Is there a gap in a chain of 3 species with biased exchange?

Each site of an infinite chain has the states |0⟩, |1⟩, |2⟩, and H = Σhᵢ, where hᵢ acts on 2 consecutive sites as P₁ + P₂ + P₃ + (1/2)P₄, with orthogonal projectors on
P₁: |01⟩ − 3|10⟩
P₂: |02⟩ − 4|20⟩
P₃: |12⟩ − 4|21⟩
P₄: |11⟩
Bound Δ, the infimum of the positive spectrum over all finite defects and domain walls between zero-energy states.

All bounds are rounded outwards (lower ones down, upper ones up). The percentage width comes from the printed bounds.

The moves conserve the counts N(1) and N(2). Up to period 3, the repeating patterns on which no term acts are 0 and 2.

Upper bounds. H maps a finite defect in such patterns only to other shapes and positions of it, and any positive level among these is at least Δ (z is the Bloch phase per step, tried at ±1). A search of hundreds of defects for low levels gave these examples:
- …000 2 000… only hops, in steps of 1. On it 17H = 17 − 4z − 4z⁻¹. At z = 1 this is 9/17.
- …000 1 000… only hops, in steps of 1. On it 10H = 10 − 3z − 3z⁻¹. At z = 1 this is 2/5.
- …000 100021 222… reaches more than 1000 shapes. Keeping 3, 10, 40, 200, 1000 of them, always adding the narrowest neighbour (widths up to 6, 6, 6, 7, 8), and minimizing ⟨H²⟩/⟨H⟩, which ignores zero modes, gives Δ ≤ 1.77, 0.431, 0.365, 0.3498, 0.3480.

On 3 sites, h₁+h₂ splits the strings on which it acts into connected classes:
001 010 100: [[1,−3,0], [−3,10,−3], [0,−3,9]]/10, eigenvalues 0, 7/10, 13/10
002 020 200 (and 2 more with this spectrum): [[1,−4,0], [−4,17,−4], [0,−4,16]]/17, eigenvalues 0, 13/17, 21/17
011 101 110: [[6,−3,0], [−3,10,−3], [0,−3,14]]/10, characteristic polynomial (x − 1)(50x² − 100x + 33), eigenvalues (10 − √34)/10, 1, (10 + √34)/10
012 021 102 120 201 210: [[27,−40,−51,0,0,0], [−40,170,0,0,−40,0], [−51,0,163,−40,0,0], [0,0,−40,170,0,−40], [0,−40,0,0,177,−51], [0,0,0,−40,−51,313]]/170, eigenvalues 0, 13/17 (×2), 21/17 (×2), 2
111: 1
112 121 211: [[19,−8,0], [−8,34,−8], [0,−8,49]]/34, characteristic polynomial (x − 1)(1156x² − 2312x + 803), eigenvalues (34 − √353)/34, 1, (34 + √353)/34

A short certificate, checked exactly, is M = {h₁,h₂} + ΣᵢΣ_P aᵢ(P) g(P) Pᵢ ≥ 0, where h = Σg(P) P:
projector | g | a₁, a₂ | g − Σa
P₁ | 1 | 0.45, 0.22 | 0.33
P₂ | 1 | 0.4, 0.27 | 0.33
P₃ | 1 | 0.1, 0.57 | 0.33
P₄ | 1/2 | 0.06, 0.11 | 0.33
The anticommutators have total weight 1 at distance 1, as in H², and farther terms commute and have products ≥ 0. So the translates of M add up to at most H² − 0.33H, and Δ ≥ 0.33.

Lower bounds. Let εₘ be the least nonzero level of m consecutive terms with open ends. Terms more than 1 apart commute, so their products are ≥ 0, and ‖h‖ ≤ 1. Squaring the block and adding its translates, as Knabe did, then gives Δ ≥ (mεₘ − 1)/(m − 1). Gosset and Mozgunov's weights j(m + 1 − j) on the terms give (28/27)(ε₆ − 3/28) at m = 6. More flexibly, a semidefinite program makes Σᵢⱼhᵢhⱼ/(m − |i − j|) − γΣhᵢ/m + Y⊗1 − 1⊗Y ≥ 0 on the block, where Y acts on the excited states of m − 1 terms, within each class of strings that they connect. Over all translates Y cancels and only distant products are missing, so H² ≥ γH and Δ ≥ γ.
m | largest matrix | εₘ ≥ | in the class of | Knabe | Gosset–Mozgunov | unknowns in Y | γ | seconds
2 | 6 | 0.4169 | 011 | none | none | 4 | 0.3428 | 0.03
3 | 12 | 0.3807 | 0112 | 0.0710 | 0.112 | 40 | 0.3464 | 0.08
4 | 30 | 0.3623 | 00112 | 0.149 | 0.193 | 312 | 0.3467 | 0.2
5 | 90 | 0.3559 | 000112 | 0.194 | 0.233 | 2336 | 0.3467 | 3
6 | 210 | 0.3514 | 0001122 | 0.221 | 0.253 | – | not run | 0.3

What mattered at m = 4. Each version of that inequality is limited by a worst block state (uncertified), whose products at distance 0, 1, … add up to about the best γ, in units of its energy. With Y = 0 it has 7, 24, 63, 6% of its energy on successive terms, whereas Y forces equal shares.
version | % of its energy in the leading parts of h | products by distance | γ
Y = 0 | P₄: 67, P₁: 27, P₃: 6, the rest: <1 | 0.663, −0.392, 0.001, ≈0 | 0.271
no products beyond distance 1 | P₄: 68, P₁: 25, P₃: 7, the rest: <1 | 0.663, −0.319 | 0.3436
full | P₄: 67, P₁: 26, P₃: 7, the rest: <1 | 0.666, −0.320, 0.001, 0.0001 | 0.3467

So 0.3467 ≤ Δ ≤ 0.3480, a width of 0.37% of the upper bound.